A sum of squares for three coupled anharmonic coordinates

(a) A particle in three dimensions has H = −∇² + V with V = y⁴ − 2y²z² + 2z⁴ + 4x² + xy/2 + y²/2 (ħ²/2m = 1). E₀ is its lowest energy. Enclose E₀ between a sum of squares and a Gaussian.
(b) As in (a), with V = y⁴ − 2y²z² + 2z⁴ + 4x² + xy + y²/2.
(c) As in (a), with V = y⁴ − 2y²z² + 2z⁴ + 4x² + 4xy + y²/2.

Bounds are rounded outwards (lower ones down, upper ones up). Gaps and percentages come from the rounded numbers as printed.

(a) For any real vector field W, H = ΣAᵢ†Aᵢ + U with Aᵢ = ∂ᵢ + Wᵢ and U = V + div W − |W|². So E₀ ≥ min U.

W = (x, y, z) has div W = 3 and |W|² = x² + y² + z², so
  U = y⁴ − 2y²z² + 2z⁴ + 3x² + xy/2 − y²/2 − z² + 3
    = (y² − z² − 1/3)² + (z² − 5/6)² + 3(x + y/12)² + 7y²/48 + 79/36
and E₀ ≥ 79/36 > 2.19.

W = (9x/5, 4y/5, z) has div W = 18/5 and |W|² = 81x²/25 + 16y²/25 + z², so
  U = y⁴ − 2y²z² + 2z⁴ + 19x²/25 + xy/2 − 7y²/50 − z² + 18/5
    = (y² − z² − 3/25)² + (z² − 31/50)² + (19/25)(x + 25y/76)² + 27y²/1520 + 8003/2500
and E₀ ≥ 8003/2500 > 3.20.

W = (23x/12 + y/12, x/12 + 5y/6, 5z/6) has div W = 43/12 and |W|² = 265x²/72 + 11xy/24 + 101y²/144 + 25z²/36, so
  U = y⁴ − 2y²z² + 2z⁴ + 23x²/72 + xy/24 − 29y²/144 − 25z²/36 + 43/12
    = (y² − z² − 19/144)² + (z² − 23/48)² + (23/72)(x + 3y/46)² + 45y²/736 + 34591/10368
and E₀ ≥ 34591/10368 > 3.33.

Upper bound. Let ψ² be Gaussian with covariance C = [[α, κ, 0], [κ, β, 0], [0, 0, δ]] and mean 0, so that its kinetic energy is tr C⁻¹/4. Here ⟨V⟩ = 3β² − 2βδ + 6δ² + 4α + κ/2 + β/2. With α = 3/10, β = 2/5, δ = 3/10 and κ = −3/250, E₀ ≤ (6250/7491 + 3125/4994 + 5/6) + (12/25 − 6/25 + 27/50 + 6/5 − 3/500 + 1/5) < 4.47.

So 3.33 ≤ E₀ ≤ 4.47, a gap of 26% of the zero-point energy. Numerically (uncertified) E₀ ≈ 4.342. On the same scale the lower bounds 2.19, 3.20 and 3.33 miss it by 50%, 26% and 23%, and the upper by 2.9%.

(b) W = (x, y, z) has div W = 3 and |W|² = x² + y² + z², so
  U = y⁴ − 2y²z² + 2z⁴ + 3x² + xy − y²/2 − z² + 3
    = (y² − z² − 7/24)² + (z² − 19/24)² + 3(x + y/6)² + 659/288
and E₀ ≥ 659/288 > 2.28.

W = (5x/3, 2y/3, z) has div W = 10/3 and |W|² = 25x²/9 + 4y²/9 + z², so
  U = y⁴ − 2y²z² + 2z⁴ + 11x²/9 + xy + y²/18 − z² + 10/3
    = (y² − z² − 5/36)² + (z² − 23/36)² + (11/9)(x + 9y/22)² + 17y²/132 + 1883/648
and E₀ ≥ 1883/648 > 2.90.

W = (23x/12 + y/6, x/6 + 11y/12, 5z/6) has div W = 11/3 and |W|² = 533x²/144 + 17xy/18 + 125y²/144 + 25z²/36, so
  U = y⁴ − 2y²z² + 2z⁴ + 43x²/144 + xy/18 − 53y²/144 − 25z²/36 + 11/3
    = (y² − z² − 31/144)² + (z² − 9/16)² + (43/144)(x + 4y/43)² + 371y²/6192 + 34255/10368
and E₀ ≥ 34255/10368 > 3.30.

Upper bound. Here ⟨V⟩ = 3β² − 2βδ + 6δ² + 4α + κ + β/2. With α = 3/10, β = 2/5, δ = 3/10 and κ = −3/100, E₀ ≤ (1000/1191 + 250/397 + 5/6) + (12/25 − 6/25 + 27/50 + 6/5 − 3/100 + 1/5) < 4.46.

So 3.30 ≤ E₀ ≤ 4.46, a gap of 27% of the zero-point energy. Numerically (uncertified) E₀ ≈ 4.332. On the same scale the lower bounds 2.28, 2.90 and 3.30 miss it by 47%, 33% and 24%, and the upper by 3.0%.

(c) W = (x/2, y/2, z/2) has div W = 3/2 and |W|² = x²/4 + y²/4 + z²/4, so
  U = y⁴ − 2y²z² + 2z⁴ + 15x²/4 + 4xy + y²/4 − z²/4 + 3/2
    = (y² − z² − 13/24)² + (z² − 2/3)² + (15/4)(x + 8y/15)² + 4y²/15 + 439/576
and E₀ ≥ 439/576 > 0.76.

W = (x, y/2, z/2) has div W = 2 and |W|² = x² + y²/4 + z²/4, so
  U = y⁴ − 2y²z² + 2z⁴ + 3x² + 4xy + y²/4 − z²/4 + 2
    = (y² − z² − 13/24)² + (z² − 2/3)² + 3(x + 2y/3)² + 727/576
and E₀ ≥ 727/576 > 1.26.

W = (7x/4 + 3y/4, 3x/4 + 3y/4, 3z/4) has div W = 13/4 and |W|² = 29x²/8 + 15xy/4 + 9y²/8 + 9z²/16, so
  U = y⁴ − 2y²z² + 2z⁴ + 3x²/8 + xy/4 − 5y²/8 − 9z²/16 + 13/4
    = (y² − z² − 11/32)² + (z² − 5/8)² + (3/8)(x + y/3)² + y²/48 + 2807/1024
and E₀ ≥ 2807/1024 > 2.74.

Upper bound. Here ⟨V⟩ = 3β² − 2βδ + 6δ² + 4α + 4κ + β/2. With α = 1/3, β = 1/2, δ = 1/3 and κ = −1/6, E₀ ≤ (9/10 + 3/5 + 3/4) + (3/4 − 1/3 + 2/3 + 4/3 − 2/3 + 1/4) = 17/4 = 4.25.

So 2.74 ≤ E₀ ≤ 4.25, a gap of 36% of the zero-point energy (4.21). Numerically (uncertified) E₀ ≈ 4.081. On the same scale the lower bounds 0.76, 1.26 and 2.74 miss it by 79%, 67% and 32%, and the upper by 4.0%.